Moment hierarchy for the transverse-field Ising ferromagnet on a modulated triangular lattice, J = (−1, −0.3, −0.5), h = 3.5

Spins 1/2 with Pauli matrices X, Y, Z sit on an infinite triangular lattice with a periodic pattern of couplings. Its 2D cell has two sites (A, B), and A(1,0) is A shifted by (1,0) cells. Each cell's six bonds form three symmetry classes:
class 1, J₁ = −1: A–A(1,0) (making chains)
class 2, J₂ = −0.3: B–B(1,0) (making chains)
class 3, J₃ = −0.5: A–B, A–B(1,0), A–B(0,1), A–B(1,1) (making a connected net)
H = Σ J ZᵢZⱼ − h Σ Xᵢ counts each bond once, with h = 3.5. Bound the ground-state energy per site, e.

Bounds and proved ranges are rounded outwards (lower ends down, upper ends up). Gaps and percentages come from the printed numbers.

Let z₁, z₂, z₃ be the means of ⟨ZZ⟩ over each class and x(A), x(B) those of ⟨X⟩ over each letter's sites. Then e = −0.5 z₁ − 0.15 z₂ − z₃ − 1.75 x(A) − 1.75 x(B). Squares give a first bound. Products are symmetrized, so that anticommuting strings cancel, and a string outside H is bounded by ±1.
Call A site 0 and A(1,0), A(−1,0), B, B(1,0), B(0,1), B(1,1) sites 1 to 6, with T₁ = Z₀Z₁+Z₀Z₂, T₂ = Z₀Z₃+Z₀Z₄+Z₀Z₅+Z₀Z₆ and T₃ = X₀. For V = −1.11 + 0.15 T₁ + 0.06 T₂ + T₃,
  0 ≤ V² = 1.2321 − 0.333 T₁ − 0.1332 T₂ − 2.22 T₃ + 0.0225 T₁² + 0.018 T₁T₂ + 0.3 T₁T₃ + 0.0036 T₂² + 0.12 T₂T₃ + T₃².
On average T₁ = 2z₁, T₂ = 4z₃, T₃ = x(A), T₁² ≤ 4, T₁T₂ ≤ 4 + 4z₃, T₁T₃ = 0, T₂² ≤ 12 + 4z₂, T₂T₃ = 0 and T₃² = 1, so −0.666 z₁ + 0.0144 z₂ − 0.4608 z₃ − 2.22 x(A) ≥ −2.4373.
Call B site 0 and B(1,0), B(−1,0), A, A(−1,0), A(0,−1), A(−1,−1) sites 1 to 6, with T₁ = Z₀Z₁+Z₀Z₂, T₂ = Z₀Z₃+Z₀Z₄+Z₀Z₅+Z₀Z₆ and T₃ = X₀. For V = −1.09 + 0.05 T₁ + 0.1 T₂ + T₃,
  0 ≤ V² = 1.1881 − 0.109 T₁ − 0.218 T₂ − 2.18 T₃ + 0.0025 T₁² + 0.01 T₁T₂ + 0.1 T₁T₃ + 0.01 T₂² + 0.2 T₂T₃ + T₃².
On average T₁ = 2z₂, T₂ = 4z₃, T₃ = x(B), T₁² ≤ 4, T₁T₂ ≤ 4 + 4z₃, T₁T₃ = 0, T₂² ≤ 12 + 4z₁, T₂T₃ = 0 and T₃² = 1, so 0.04 z₁ − 0.218 z₂ − 0.832 z₃ − 2.18 x(B) ≥ −2.3581.
Multiplying by 0.7883 and 0.7653 and adding gives e ≥ −3.72598 + R, with the remainder R = −0.00561 z₁ + 0.00549 z₂ − 0.00003 z₃ + 0.00003 x(A) − 0.08165 x(B) (rounded away from zero). Since z₁ ≤ 1, z₂ ≥ −1, z₃ ≤ 1, x(A) ≥ −1 and x(B) ≤ 1, R ≥ −0.09281. So e ≥ −3.8188.

Any state bounds e from above. These repeat a unit along the given cell vectors, perhaps with commuting or disjoint gates on top, so that interval arithmetic can evaluate them on the infinite lattice.
optimized unit | repeated by | e ≤
two unentangled spins | (1,0) (0,1) | −3.5 + 10⁻⁶
two spins with 6 commuting gates exp(−iθSᶻSᶻ), one a bond, in local axes | (1,0) (0,1) | −3.5833
one 16-site cluster | (4,0) (1,2) | −3.5610
one 16-site cluster joined by three 4-site gates | (4,0) (0,2) | −3.5841

The matrix ⟨P†Q⟩ over any list of operators is positive semidefinite in every state. A ground state averaged over symmetries keeps its energy, so entries can be equated under translations and 4 point operations, and many vanish or coincide by spin symmetries and time reversal. Optimizing over the remaining entries, or moments, is a semidefinite program, whose dual certificate is verified in interval arithmetic. Lists are centred on A and B, with 1 included, and reach is the sum of an operator's sites' distances from the centre, in bonds. For example, with A, A(1,0), B, A(−1,0) as sites 0 to 3, the matrix's real part includes
P \ Q | Z₀ | Z₁ | Z₂ | Z₃ | iY₀
Z₀ | 1 | z₁ | z₃ | z₁ | x(A)
Z₁ | z₁ | 1 | ⟨Z₁Z₂⟩ | ⟨Z₁Z₃⟩ | 0
Z₂ | z₃ | ⟨Z₁Z₂⟩ | 1 | z₃ | 0
Z₃ | z₁ | ⟨Z₁Z₃⟩ | z₃ | 1 | 0
iY₀ | x(A) | 0 | 0 | 0 | 1

rung | operators added (how many at each centre) | moments | e ≥ | relative gap to −3.5841 | uncertified z₁, z₂, z₃, x(A), x(B) | seconds
1 | X, Y, Z to reach 1 (21+21); H's own bond strings to reach 1 (6+6) | 46 | −3.6264 | 1.2% | 0.27, 0.13, 0.19, 0.92, 0.96 | <0.1
2 | X, Y, Z to reach 3 (111+111); H's own bond strings to reach 4 (42+42) | 410 | −3.5928 | 0.24% | 0.19, 0.08, 0.12, 0.95, 0.97 | 0.4
3 | other Pauli strings on bonds to reach 2 (96+96) | 1250 | −3.5901 | 0.17% | 0.18, 0.08, 0.11, 0.95, 0.98 | 2
4 | X, Y, Z to reach 6 (381+381); H's own bond strings to reach 6 (90+90); other Pauli strings on bonds to reach 3 (240+240) | 4463 | −3.5895 | 0.15% | 0.17, 0.07, 0.11, 0.96, 0.98 | 41

Starting from rung 3's −3.5901, each group of operators is either dropped or extended by one shell, and the extensions' gains were used to choose rung 4:
operators | e ≥ if dropped | next reach (how many) | moments | e ≥ if extended
X, Y, Z | −3.6089 | 4 (183+183) | 1673 | −3.5898
H's own bond strings | −3.5901 | 5 (72+72) | 1499 | −3.5901
other Pauli strings on bonds | −3.5928 | 3 (240+240) | 2358 | −3.5899
Dropping X, Y, Z costs most, 0.0188 or 313% of that rung's gap.

Rung 4 raises the −3.8188 worked out above to −3.5895, with a separate certificate that isn't printed. So −3.5895 ≤ e ≤ −3.5841, which is 0.0841 to 0.0895 below the unentangled state's −3.5. Quantum Monte Carlo on 896 sites at temperature 1/10 gives an uncertified −3.5895 ± 0.0010. Minimizing and maximizing a mean under rung 3 and e ≤ −3.5841 bounds it too.
symmetry-averaged mean | rung 4, uncertified | best trial state | proved range
z₁ | 0.173 | 0.162 | 0.113 to 0.244
z₂ | 0.074 | 0.049 | 0.014 to 0.141
z₃ | 0.106 | 0.093 | not run
x(A) | 0.956 | 0.961 | not run
x(B) | 0.979 | 0.983 | 0.956 to 0.991
ZZ on A–A(0,1) (2 steps) | 0.036 | not run | −0.030 to 0.121
ZZ on A–B(−1,0) (2 steps) | 0.037 | not run | 0.002 to 0.091
ZZ on A–B(0,−1) (3 steps) | 0.011 | not run | −0.037 to 0.075
ZZ on A–B(−2,0) (3 steps) | 0.014 | not run | not run
ZZ on A–A(0,2) (4 steps) | 0.005 | not run | not run

At other values of h, rung 3 and a state with commuting gates, its repeating unit and angles chosen afresh for each row, give these bounds, beside some of the rung's uncertified means:
h | e ≥ | e ≤ | relative gap | x(A) | x(B) | ZZ on A–A(0,1)
0.5 | −1.6898 | −1.6896 | 0.012% | 0.13 | 0.19 | 0.98
1.5 | −2.0112 | −2.0062 | 0.25% | 0.42 | 0.55 | 0.82
2.5 | −2.6666 | −2.6444 | 0.84% | 0.78 | 0.87 | 0.35
4.5 | −4.5661 | −4.5635 | 0.057% | 0.98 | 0.99 | 0.02
5.5 | −5.5526 | −5.5513 | 0.023% | 0.99 | 0.99 | 0.01
7.5 | −7.5374 | −7.5369 | 0.0066% | 0.99 | 1.00 | 0.004